4-state Potts model on the double hcp lattice, with J₁, J₁′, J₁″ and J₂

The infinite double hcp lattice has sites (0,0,0), (0,0,2) of type A and (0,1,−1), (1,0,1) of type B, repeated with periods (1,1,0), (−1,2,0) and (0,0,4), with metric R² = x² + xy + y² + 2z². Each site has one of 4 colours s, and H = Σ J δ(sᵢ, sⱼ), counting each pair once, with couplings labelled by symmetry class.

class | R² | example | pairs per site
1 | 3 | (0,0,0) to (1,0,1), A–B | 3
1′ | 3 | (0,0,0) to (1,1,0), A–A | 3/2
1″ | 3 | (1,0,1) to (0,2,1), B–B | 3/2
2 | 6 | (0,0,0) to (0,2,1), A–B | 3

Bound the ground-state energy per site, E₀, for (J₁, J₁′, J₁″, J₂) = (−20, 22, 19, 3), (3, 1, 2, 1) and (20, 17, 9, 5).

With spatial averages P = ⟨δ(sᵢ, sⱼ)⟩, the energy per site is E = 3J₁P₁ + (3/2)J₁′P₁′ + (3/2)J₁″P₁″ + 3J₂P₂. An inequality that holds in every state of a small cluster can be averaged over all the cluster's symmetry images. That makes it a linear constraint on these moments in any configuration, periodic or not. Below, a, b, c, … are the values on a cluster's sites, in order, and brackets give the classes of their pairs. Each step adds a constraint that the last optimum violates, and minimizes E again. The steps were picked from a wider search, with the final certificate known.

For (−20, 22, 19, 3), E = −60P₁ + 33P₁′ + (57/2)P₁″ + 9P₂. Term by term, E ≥ −60 at the moments (P₁, P₁′, P₁″, P₂) = (1, 0, 0, 0).
On the equilateral triangle a (0,0,0), b (1,1,0), c (1,0,1) [ac, bc in class 1; ab in 1′], weights 1, 1, −1 give ⟨Σ N²⟩ = 3 − 4P₁ + 2P₁′ ≥ 1, or L₁ = 1 − 2P₁ + P₁′ ≥ 0. Here N is the total weight of the sites of one colour, and 4 integers with a given sum have the least Σ N² when as equal as possible. It was −1 at the last optimum; now linear programming gives E ≥ −30 at (1/2, 0, 0, 0).
On the regular tetrahedron a (0,0,0), b (0,−1,1), c (1,0,1), d (−1,1,1) [ab, ac, ad in 1; bc, bd, cd in 1″], weights −1, 1, 1, 1 give ⟨Σ N²⟩ = 4 − 6P₁ + 6P₁″ ≥ 1+1, or L₂ = 1 − 3P₁ + 3P₁″ ≥ 0. It was −1/2; now E ≥ −101/4 at (1/2, 0, 1/6, 0).
On the regular tetrahedron a (2,−1,0), b (0,0,0), c (1,1,0), d (1,0,1) [ad, bd, cd in 1; ab, ac, bc in 1′], weights 1, 1, 1, −1 give ⟨Σ N²⟩ = 4 − 6P₁ + 6P₁′ ≥ 1+1, or L₃ = 1 − 3P₁ + 3P₁′ ≥ 0. It was −1/2; now E ≥ −20 at (1/3, 0, 0, 0).
The certificate is E + 20 = (19/2)L₂ + (21/2)L₃ + (3/2)P₁′ + 9P₂, in which no term is negative. From above, a search of periodic cells suggests colour 1 at (0,0,0), (1,0,1), (1,1,2), (1,2,3); colour 2 at (1,1,0), (0,2,1), (3,0,2), (2,0,3); colour 3 at (0,3,0), (1,3,1), (0,3,2), (3,1,3); otherwise colour 4, with periods (2,2,0), (−2,4,0), (0,0,4) (16-site cell). Per cell 16 of 48, 0 of 24, 0 of 24 and 0 of 48 pairs are alike, which matches the optimum, so E₀ = −20.
Relative to the ordering energy (a uniformly random configuration’s energy minus this one’s), 21/8 + 20 = 181/8, the gap went 177%, 44%, 23%, 0, and dropping one constraint reopens it to 40% (L₂) or 23% (L₃). For general couplings the multipliers are J₁″/2 on L₂, (−2J₁ − J₁″)/2 on L₃, (6J₁ + 3J₁′ + 3J₁″)/2 on P₁′ and 3J₂ on P₂. Varying J₁″ alone, the proof holds for 18 ≤ J₁″ ≤ 40. Below 18 the structure is beaten by colour 1 where x + y + z ≡ 0 mod 2; otherwise colour 2 (8-site cell), with moments (2/3, 1/3, 1/3, 0).

For (3, 1, 2, 1), E = 9P₁ + (3/2)P₁′ + 3P₁″ + 3P₂. With L₁ to L₃, E ≥ 0 at (0, 0, 0, 0).
On a (0,0,0), b (1,1,0), c (1,0,1), d (−1,1,1), e (0,2,1) [ac, ad, bc, be in 1; ab in 1′; cd, ce, de in 1″; ae, bd in 2], unit weights give ⟨Σ N²⟩ = 5 + 8P₁ + 2P₁′ + 6P₁″ + 4P₂ ≥ 4+1+1+1, or L₄ = −1 + 4P₁ + P₁′ + 3P₁″ + 2P₂ ≥ 0. It was −1; now E ≥ 1 at (0, 0, 1/3, 0).
On a (0,0,0), b (1,1,0), c (−1,2,0), d (1,0,1), e (0,2,1) [ad, bd, be, ce in 1; ab, ac, bc in 1′; de in 1″; ae, cd in 2], unit weights give ⟨Σ N²⟩ = 5 + 8P₁ + 6P₁′ + 2P₁″ + 4P₂ ≥ 4+1+1+1, or L₅ = −1 + 4P₁ + 3P₁′ + P₁″ + 2P₂ ≥ 0. It was −2/3; now E ≥ 9/8 at (0, 1/4, 1/4, 0).
On the regular octahedron a (0,0,0), b (1,1,0), c (−1,2,0), d (1,0,1), e (−1,1,1), f (0,2,1) [ad, ae, bd, bf, ce, cf in 1; ab, ac, bc in 1′; de, df, ef in 1″; af, be, cd in 2], unit weights give ⟨Σ N²⟩ = 6 + 12P₁ + 6P₁′ + 6P₁″ + 6P₂ ≥ 4+4+1+1, or L₆ = −2 + 6P₁ + 3P₁′ + 3P₁″ + 3P₂ ≥ 0. It was −1/2; now E ≥ 5/4 at (0, 1/2, 1/6, 0).
On the regular octahedron a (0,0,0), b (1,1,0), c (−1,2,0), d (1,0,1), e (−1,1,1), f (0,2,1), with [ab] for δ(a, b), add these lines, whose means follow the arrows:
  2([ad] + [ae] + [bd] + [bf] + [ce] + [cf]) → 12P₁
  [ab] + [ac] + [bc] → 3P₁′
  2([de] + [df] + [ef]) → 6P₁″
  2([af] + [be] + [cd]) → 6P₂
Over 4⁶ states the least sum is 3, so L₇ = −1 + 4P₁ + P₁′ + 2P₁″ + 2P₂ ≥ 0. It was −1/6; now E ≥ 3/2 at (0, 1/3, 0, 1/3).
The certificate is E − 3/2 = (3/2)L₇ + 3P₁. Take colour 1 where 4x + 4y + z ≡ 1, 3 mod 8; colour 2 for 5, 7; colour 3 for 0, 6; otherwise colour 4 (8-site cell). Per cell 0 of 24, 4 of 12, 4 of 12 and 0 of 24 pairs are alike, and the moments are (0, 1/3, 1/3, 0), so E₀ = 3/2.
Relative to the ordering energy, 33/8 − 3/2 = 21/8, the gap went 57%, 19%, 14%, 9.5%, 0, and dropping one constraint reopens it to 9.5% (L₇). The simpler choice of colour 1 where z ≡ 3 mod 4; colour 2 for 0; colour 3 for 2; otherwise colour 4 (4-site cell) has moments (0, 1, 1, 0), so the certificate's nonzero term is L₇ = 2, and it lies (3/2)·2 = 3 above the lower bound.

For (20, 17, 9, 5), E = 60P₁ + (51/2)P₁′ + (27/2)P₁″ + 15P₂. With L₁ to L₇, E ≥ 19/2 at (0, 0, 1/3, 1/3).
The certificate is E − 19/2 = (3/2)L₅ + 4L₆ + 30P₁ + 9P₁′. Take colour 1 where 7x − y ≡ 0, 2, 10, 11, 19, 21 mod 24; colour 2 for 4, 5, 13, 15, 18, 20; colour 3 for 7, 9, 12, 14, 22, 23; otherwise colour 4 (32-site cell). Per cell 0 of 96, 0 of 48, 16 of 48 and 32 of 96 pairs are alike, which matches the optimum, so E₀ = 19/2.
Relative to the ordering energy, 57/2 − 19/2 = 19, dropping one constraint reopens the gap to 2.6% (L₅) or 11% (L₆). For general couplings the multipliers are (6J₂ − 3J₁″)/2 on L₅, J₁″ − J₂ on L₆, 3J₁ − 6J₂ on P₁ and (3J₁′ + 3J₁″ − 12J₂)/2 on P₁′. Varying J₁″ alone, the proof holds for 5 ≤ J₁″ ≤ 10. Below 5 the structure is beaten by colour 1 where 4x + 3z ≡ 0, 10 mod 12; colour 2 for 2, 4; colour 3 for 6, 8; otherwise colour 4 (12-site cell), with moments (0, 0, 1, 0). Above 10 it is beaten by colour 1 where y + 2z ≡ 0 mod 4; colour 2 for 3; colour 3 for 1; otherwise colour 4 (16-site cell), with moments (0, 0, 0, 2/3).

The searches whose results were kept took 0.1 s, with candidate clusters and inequalities already listed.